Order of two Bloch levels at k = (0, 0, 3/2) in a rhombohedral lattice with space group R3̄m

A particle in the infinite continuum has H = −∇² + V, with

V = −0.05 C₁ + 0.05 C₂ + 0.05 C₃
C₁ = cos 3z
C₂ = cos(x + z) + cos(y − z) + cos(x − y − z)
C₃ = cos(x − 2z) + cos(y + 2z) + cos(x − y + 2z)

The coordinates are the phases bᵢ·r of the conventional cell's reciprocal basis, so ∇² = ∂x² + ∂x∂y + ∂y² + 0.1∂z², with energies in units of ħ²b₁²/2m. Reciprocal vectors G = (h, j, l) have integer entries with j + l − h divisible by 3, and |G|² = h² + hj + j² + 0.1l².

At Bloch vector k = (0, 0, 3/2), sector A is odd under (x, y, z) → (−x, −x + y, −z) and (x − y, x, −z). Sector B is even under (−x + y, y, z) and (y, x, −z). Bound their lowest levels, E_A and E_B, and Δ = E_B − E_A.

Bounds are rounded outwards (lower ones down, upper ones up). Percentages and bounds on Δ come from the printed numbers.

Term by term V ≥ −(0.05×1 + 0.05×3 + 0.05×3) = −0.35, and subdividing the cell proves V ≥ v = −0.21.

Sector A has symmetrized waves of kinetic energy 0.225, 1.025, 1.625, …, of which ten are needed.

function | kinetic energy t | mean square
f₁ = sin(3z/2) | 0.225 | 1/2
f₂ = sin(x − z/2) − sin(y + z/2) − sin(x − y + z/2) | 1.025 | 3/2
f₃ = sin(x + 5z/2) − sin(y − 5z/2) − sin(x − y − 5z/2) | 1.625 | 3/2
f₄ = sin(9z/2) | 2.025 | 1/2
f₅ = sin(x − 7z/2) − sin(y + 7z/2) − sin(x − y + 7z/2) | 2.225 | 3/2
f₆ = [cos(2x − y) + cos(x − 2y) + cos(x + y)] sin(3z/2) | 3.225 | 3/4
f₇ = sin(2x + z/2) − sin(2y − z/2) − sin(2x − 2y − z/2) | 4.025 | 3/2
f₈ = sin(x + 11z/2) − sin(y − 11z/2) − sin(x − y − 11z/2) | 4.025 | 3/2
f₉ = [cos(2x − y) + cos(x − 2y) + cos(x + y)] sin(9z/2) | 5.025 | 3/4
f₁₀ = sin(2x + 7z/2) − sin(2y − 7z/2) − sin(2x − 2y − 7z/2) | 5.225 | 3/2

C₁f₁ = −(1/2) f₁ + (1/2) f₄
C₂f₁ = −(1/2) f₂ + (1/2) f₃
C₃f₁ = (1/2) f₂ − (1/2) f₅
Vf₁ = 0.025 f₁ + 0.025 f₃ − 0.025 f₄ − 0.025 f₅
C₁f₃ = (1/2) f₂ + (1/2) f₈
C₂f₃ = (3/2) f₁ − f₅ + f₆ + (1/2) f₁₀
C₃f₃ = −f₂ + (3/2) f₄ + (1/2) f₇ + f₉
Vf₃ = 0.075 f₁ − 0.075 f₂ + 0.075 f₄ − 0.05 f₅ + 0.05 f₆ + 0.025 f₇ − 0.025 f₈ + 0.05 f₉ + 0.025 f₁₀

So f₁ has energy θ = 0.225 + 0.025 = 0.25, and squared couplings (after normalization) w₃ = 0.025²×3 = 0.001875, w₄ = 0.025² = 0.000625 and w₅ = 0.025²×3 = 0.001875. Orthogonal to f₁ and f₃, H ≥ t + v ≥ 1.025 − 0.21 = 0.815. So E = 0.2471 is a lower bound if the Schur complement of H − E on f₁ and f₃ is nonnegative. Each other function lowers that by at most the product of its couplings over t + v − E, which leaves 1/2 × [[a, b], [b, c]], with
a = 0.0029 − 0.000625/1.5679 − 0.001875/1.7679 ≥ 0.00144
c = 4.1337 − 0.016875/0.5679 − 0.005625/1.5679 − 0.0075/1.7679 − 0.00375/2.7679 − 0.00375/3.5679 − 0.00375/4.5679 − 0.001875/4.7679 ≥ 4.09253
|b| = |0.075 + 0.001875/1.5679 − 0.00375/1.7679| ≤ 0.07408
As a > 0 and ac ≥ b², E_A ≥ 0.2471. From above, f₁ + u f₃ has energy (0.25 + 0.15 u + 4.875 u²)/(1 + 3 u²), and u = −0.018 gives E_A ≤ 0.2487.

Sector B starts at t = 0.225, 1.025, 1.625, …, of which eight are needed.

function | t | mean square
g₁ = cos(3z/2) | 0.225 | 1/2
g₂ = cos(x − z/2) + cos(y + z/2) + cos(x − y + z/2) | 1.025 | 3/2
g₃ = cos(x + 5z/2) + cos(y − 5z/2) + cos(x − y − 5z/2) | 1.625 | 3/2
g₄ = cos(9z/2) | 2.025 | 1/2
g₅ = cos(x − 7z/2) + cos(y + 7z/2) + cos(x − y + 7z/2) | 2.225 | 3/2
g₆ = [cos(2x − y) + cos(x − 2y) + cos(x + y)] cos(3z/2) | 3.225 | 3/4
g₇ = cos(2x + z/2) + cos(2y − z/2) + cos(2x − 2y − z/2) | 4.025 | 3/2
g₈ = cos(2x − 5z/2) + cos(2y + 5z/2) + cos(2x − 2y + 5z/2) | 4.625 | 3/2

C₁g₁ = (1/2) g₁ + (1/2) g₄
C₂g₁ = (1/2) g₂ + (1/2) g₃
C₃g₁ = (1/2) g₂ + (1/2) g₅
Vg₁ = −0.025 g₁ + 0.05 g₂ + 0.025 g₃ − 0.025 g₄ + 0.025 g₅
C₁g₂ = (1/2) g₃ + (1/2) g₅
C₂g₂ = (3/2) g₁ + g₂ + g₆ + (1/2) g₇
C₃g₂ = (3/2) g₁ + g₃ + g₆ + (1/2) g₈
Vg₂ = 0.15 g₁ + 0.05 g₂ + 0.025 g₃ − 0.025 g₅ + 0.1 g₆ + 0.025 g₇ + 0.025 g₈

Here θ = 0.225 − 0.025 = 0.2, and w₂ = 0.05²×3 = 0.0075, w₃ = 0.025²×3 = 0.001875, w₄ = 0.025² = 0.000625 and w₅ = 0.025²×3 = 0.001875. Keeping g₁ and g₂, with E = 0.1886 below 1.625 − 0.21:
a = 0.0114 − 0.001875/1.2264 − 0.000625/1.6264 − 0.001875/1.8264 ≥ 0.00846
c = 2.6592 − 0.001875/1.2264 − 0.001875/1.8264 − 0.015/2.8264 − 0.001875/3.6264 − 0.001875/4.2264 ≥ 2.65037
|b| = |0.15 − 0.001875/1.2264 + 0.001875/1.8264| ≤ 0.1495
As a > 0 and ac ≥ b², E_B ≥ 0.1886. From above, g₁ + u g₂ has energy (0.2 + 0.3 u + 3.225 u²)/(1 + 3 u²), and u = −0.057 gives E_B ≤ 0.1916.

So far −0.0601 ≤ Δ ≤ −0.0555, which already puts B lower. Now let P project on a sector's n functions of least kinetic energy, listed above or not. Ritz's upper bound ignores the rest. Schur's lower bound keeps the couplings to them, but lowers V to −0.21 among them. Aronszajn's lowers W = V + 0.21 ≥ 0 to WP(PWP)⁻¹PW, and also bounds the second level, which Temple's inequality needs.

sector | n | Ritz (upper) | Schur | Aronszajn | Temple | (upper − best lower)/splitting | time
A | 1 | 0.2500 | 0.2469 | 0.2469 | 0.2422 | 5.3% | 3 ms
A | 3 | 0.2487 | 0.2472 | 0.2472 | 0.2452 | 2.6% | 3 ms
A | 8 | 0.2473339 | 0.2473324 | 0.2473324 | 0.2473251 | 0.0026% | 3 ms
A | 19 | 0.24733255 | 0.24733254 | 0.24733254 | 0.24733254 | 1.7×10⁻⁵% | 4 ms
B | 1 | 0.200 | 0.185 | 0.186 | 0.182 | 24% | 4 ms
B | 3 | 0.1904 | 0.1888 | 0.1888 | 0.1873 | 2.7% | 3 ms
B | 8 | 0.1889780 | 0.1889747 | 0.1889747 | 0.1889621 | 0.0057% | 3 ms
B | 19 | 0.18897493 | 0.18897492 | 0.18897492 | 0.18897492 | 1.7×10⁻⁵% | 3 ms

Hence −0.05835763 ≤ Δ ≤ −0.05835761, and B is lower. Among all the levels at this k (uncertified), E_A is band 2 and E_B is band 1.

First-order perturbation theory gives Δ = −0.05. Second order gives 0.25 − 0.001875/1.4 − 0.000625/1.8 − 0.001875/2 ≈ 0.247376 for A, which is provably too high, by about 0.074% of |Δ|. For B it gives 0.2 − 0.0075/0.8 − 0.001875/1.4 − 0.000625/1.8 − 0.001875/2 ≈ 0.188001, which is provably too low, by about 1.7% of |Δ|.

Against E_B ≈ 0.188974925 (from a more precise calculation), at n = 8 the Ritz value, 0.188977949, is 0.000003024 too high and the Schur bound, 0.188974771, is 0.000000154 too low. The omitted part of the state has mean kinetic energy 4.8 and mean potential 0.01 (uncertified), where the bound assumes −0.21. Giving every omitted function the least of their kinetic energies, 4.625, makes the Schur bound 0.188974612, which multiplies its error by 2.0. Using the floor −0.35 instead makes the Schur bound 0.188974667, which multiplies its error by 1.7.